Weighted cluster bounds for the spinless t–V model on the pyrochlore lattice at n = 3/4

Spinless fermions move on an infinite three-dimensional lattice with sites A, B, C and D in each cell. Each cell's bonds, with the far end's cell offset in brackets, are A–B, A–C, A–D, B–C, B–D, C–D, B–A(1,0,0), C–A(0,1,0), D–A(0,0,1), B–D(1,0,−1), B–C(1,−1,0), C–D(0,1,−1). Each site has six bonds.

  H = Σ_bonds [−t T_ij + V n_i n_j],

with T_ij = c†_i c_j + h.c. and n_i = c†_i c_i. Here t = 1 and V = −0.5. There are n = 3/4 fermions per site, or 3 per cell, and e is the ground-state energy per site. How well do clusters of 2 to 14 sites bound e from below?

Bounds are rounded outwards (lower ones down, upper ones up), and a tiny safety margin can shift even round values. Unless stated otherwise, gaps and percentages come from the printed numbers.

Single bonds. First write H as a sum of two-site operators h.
  12 per cell: h = −T_12 − 0.5 n_1 n_2. With N = 0 to 2 fermions the lowest levels are 0, −1 and −0.5.
A bond holds N = 3/2 on average, and the cheapest mixture has N = 1 and 2, with weights 1/2 and 1/2, so e ≥ 3 × [1/2 × (−1) + 1/2 × (−0.5)] = −2.2500.

Upper bounds come from trial states. Uncorrelated sites, filled at random, have energy −0.84375. A Hartree–Fock state in a doubled cell (densities that differ by up to 0.47 on equivalent sites) gives e ≤ −1.3611. Separate rods holding 37/48 of the bonds, in matrix-product states of bond dimension 50, give e ≤ −1.3292. Large domains of trial states with densities 1/2 and 1 give e ≤ −1.4162. A gap is the distance from a lower bound to −1.4162, relative to the energy −0.84375 + 1.4162 ≈ 0.5725 gained over the uncorrelated sites.

Anderson's clusters. Averaging a ground state over the lattice's symmetries keeps its energy and gives equivalent terms equal means. All sites are equivalent. So if a cluster operator h has the same total coefficient, for each type of term, as one cell of H − μ Σ n_i, then 4e − 3μ = ⟨h⟩, which is at least the lowest level λ of h over all sectors of particle number. Each bound has its own best μ, and a cluster's means refer to a mixture of the lowest states of h with the right density. The table gives the lower bound on e when each total is shared equally, and when the shares are optimized. Sites are named by position, so B100 is site B of cell (1,0,0).
row | sites | shape | bonds | largest sector | equal weights | optimized | gap | seconds
(a) | A000 B000 C000 | triangle | 3 | 3 | −1.6876 | −1.6876 | 47% | <0.1
(b) | A000 B000 C000 D000 | complete graph | 6 | 6 | −1.5001 | −1.5001 | 15% | <0.1
(c) | A000 B000 C000 D000 A001 | four triangles, one dangling site | 7 | 10 | −1.5923 | −1.4713 | 9.6% | <0.1
(d) | A001 B001 C001 D001 D010 A011 | five triangles | 9 | 20 | −1.5359 | −1.4631 | 8.2% | 0.1
(e) | A011 B011 C011 D011 C101 D110 A111 | eight triangles | 12 | 35 | −1.4836 | −1.4593 | 7.5% | <0.1
(f) | A011 B011 C011 D011 A012 C101 D110 A111 | eight triangles, one dangling site | 13 | 70 | −1.5391 | −1.4565 | 7.0% | 0.2
(g) | A011 B011 C011 D011 D020 A021 C101 D110 A111 | nine triangles | 15 | 126 | −1.5160 | −1.4546 | 6.7% | 0.4
(h) | A011 B011 C011 D011 A101 B101 C101 D101 D110 A111 | twelve triangles | 18 | 252 | −1.4779 | −1.4493 | 5.8% | 0.6
(i) | A011 B011 C011 D011 A012 B012 C101 D110 A111 B111 C111 D111 | twelve triangles, 6-ring | 21 | 924 | −1.5576 | −1.4492 | 5.8% | 3
(j) | A011 B011 C011 D011 A101 B101 C101 D101 B110 C110 D110 A111 | 13 triangles | 21 | 924 | −1.5052 | −1.4483 | 5.6% | 2
(k) | A011 B011 C011 D011 A012 B012 C101 C102 D110 A111 B111 C111 D111 A112 | 16 triangles, 6-ring | 26 | 3432 | −1.5114 | −1.4480 | 5.6% | 6
With equal weights (c), (d), (f), (g), (i), (j) and (k) each lose to some smaller cluster. Optimized, (c) with 5 sites beats every equal-weight row.

Number the sites as listed, from 1. Row (c) has bonds 12 13 14 23 24 34 45. Its optimized weights, at μ = −0.11, round to
  h = −4.15(T_12 + T_13 + T_23)/3 − 6.18(T_14 + T_24 + T_34)/3 − 1.67 T_45 + 0.3(n_1 n_2 + n_1 n_3 + n_2 n_3)/3 − 3.25(n_1 n_4 + n_2 n_4 + n_3 n_4)/3 − 3.05 n_4 n_5 − 2.76(n_1 + n_2 + n_3)/3 + 1.72 n_4 + 1.48 n_5.
With 0, 1, 2, … fermions the lowest levels are about 0.00, −5.541, −5.553, −5.554, −5.553, −5.560. The proved minimum gives e ≥ [−5.5601 − 0.11 × 3]/4 ≥ −1.4726. A separate certificate, not shown, has less rounded coefficients, and its own minimum over all particle numbers gives −1.4713.

Row (d) has bonds 12 13 14 23 24 34 35 36 56. Its optimized weights, at μ = −0.15, round to
  h = −3.89(T_12 + T_14 + T_24)/3 − 6.03(T_13 + T_23 + T_34)/3 − 1.81(T_35 + T_36)/2 − 0.27 T_56 + 0.38(n_1 n_2 + n_1 n_4 + n_2 n_4)/3 − 3.05(n_1 n_3 + n_2 n_3 + n_3 n_4)/3 − 2.32(n_3 n_5 + n_3 n_6)/2 − 1.01 n_5 n_6 − 2.87(n_1 + n_2 + n_4)/3 + 1.39 n_3 + 2.08(n_5 + n_6)/2.
The levels are about 0.00, −5.406, −5.406, −5.405, −5.402, −5.400, −5.400. The proved minimum gives e ≥ [−5.4065 − 0.15 × 3]/4 ≥ −1.4642. A separate certificate with less rounded coefficients gives −1.4631.

Row (g) has bonds 12 13 14 23 24 27 28 29 34 35 36 56 78 79 89. In its certificate, at μ = −0.18, h is the sum over rows of the coefficient times the average of the operators.
operators | equal share | mean at equal shares (uncertified) | optimized coefficient, rounded
T_ij, total −12:
  T_12, T_24 | 2/15 | −0.02 | −1.96
  T_13, T_34 | 2/15 | 0.33 | −1.29
  T_14 | 1/15 | −0.06 | −0.48
  T_23 | 1/15 | 0.16 | −1.22
  T_27, T_28, T_29 | 1/5 | 0.03 | −4.12
  T_35, T_36 | 2/15 | 0.61 | −0.51
  T_56 | 1/15 | 0.62 | −0.03
  T_78, T_79, T_89 | 1/5 | 0.03 | −2.39
n_i n_j, total −6:
  n_1 n_2, n_2 n_4 | 2/15 | 0.88 | −1.35
  n_1 n_3, n_3 n_4 | 2/15 | 0.44 | −0.55
  n_1 n_4 | 1/15 | 0.84 | −0.31
  n_2 n_3 | 1/15 | 0.48 | −1.13
  n_2 n_7, n_2 n_8, n_2 n_9 | 1/5 | 0.93 | −2.14
  n_3 n_5, n_3 n_6 | 2/15 | 0.06 | −0.63
  n_5 n_6 | 1/15 | 0.00 | −0.17
  n_7 n_8, n_7 n_9, n_8 n_9 | 1/5 | 0.94 | 0.28
n_i, total 0.72:
  n_1, n_4 | 2/9 | 0.91 | 0.3
  n_2 | 1/9 | 0.95 | 1.02
  n_3 | 1/9 | 0.51 | 0.7
  n_5, n_6 | 2/9 | 0.31 | 0.47
  n_7, n_8, n_9 | 1/3 | 0.95 | −1.77
The levels are about 0.00, −3.75, −5.277, −5.275, −5.279, −5.279, −5.273, −5.275, −5.276, −5.280. The proved minimum gives e ≥ [−5.2801 − 0.18 × 3]/4 ≥ −1.4551. A separate certificate with less rounded coefficients gives −1.4546. Equal weights let ⟨n_7 n_8⟩ exceed ⟨n_5 n_6⟩ by 0.94, and the optimum brings both to about 0.64.

Reweighting (g) gains 0.0614, or 62% of its gap at equal weights. By the unrounded bounds of separate runs, reweighting only T_ij gives 56% of that gain, only n_i n_j gives 28% and only n_i gives 16%. Reweighting all but T_ij gives 74%, all but n_i n_j gives 89% and all but n_i gives 89%.

The gap 0.0384 of (g) splits among the terms of H by the difference of their uncertified means:
term | coefficient per site | mean in the bound | in the best trial state | part of the gap
T_ij | −3 | 0.1655 | 0.1665 | −0.003
n_i n_j | −1.5 | 0.6387 | 0.6111 | 0.041

Result: −1.4480 ≤ e ≤ −1.4162, a gap of 5.6%. The lower bound comes from row (k), by a separate certificate that is not shown. The best single-domain mean-field energy found, −1.3611, is too high by 0.0551 to 0.0869.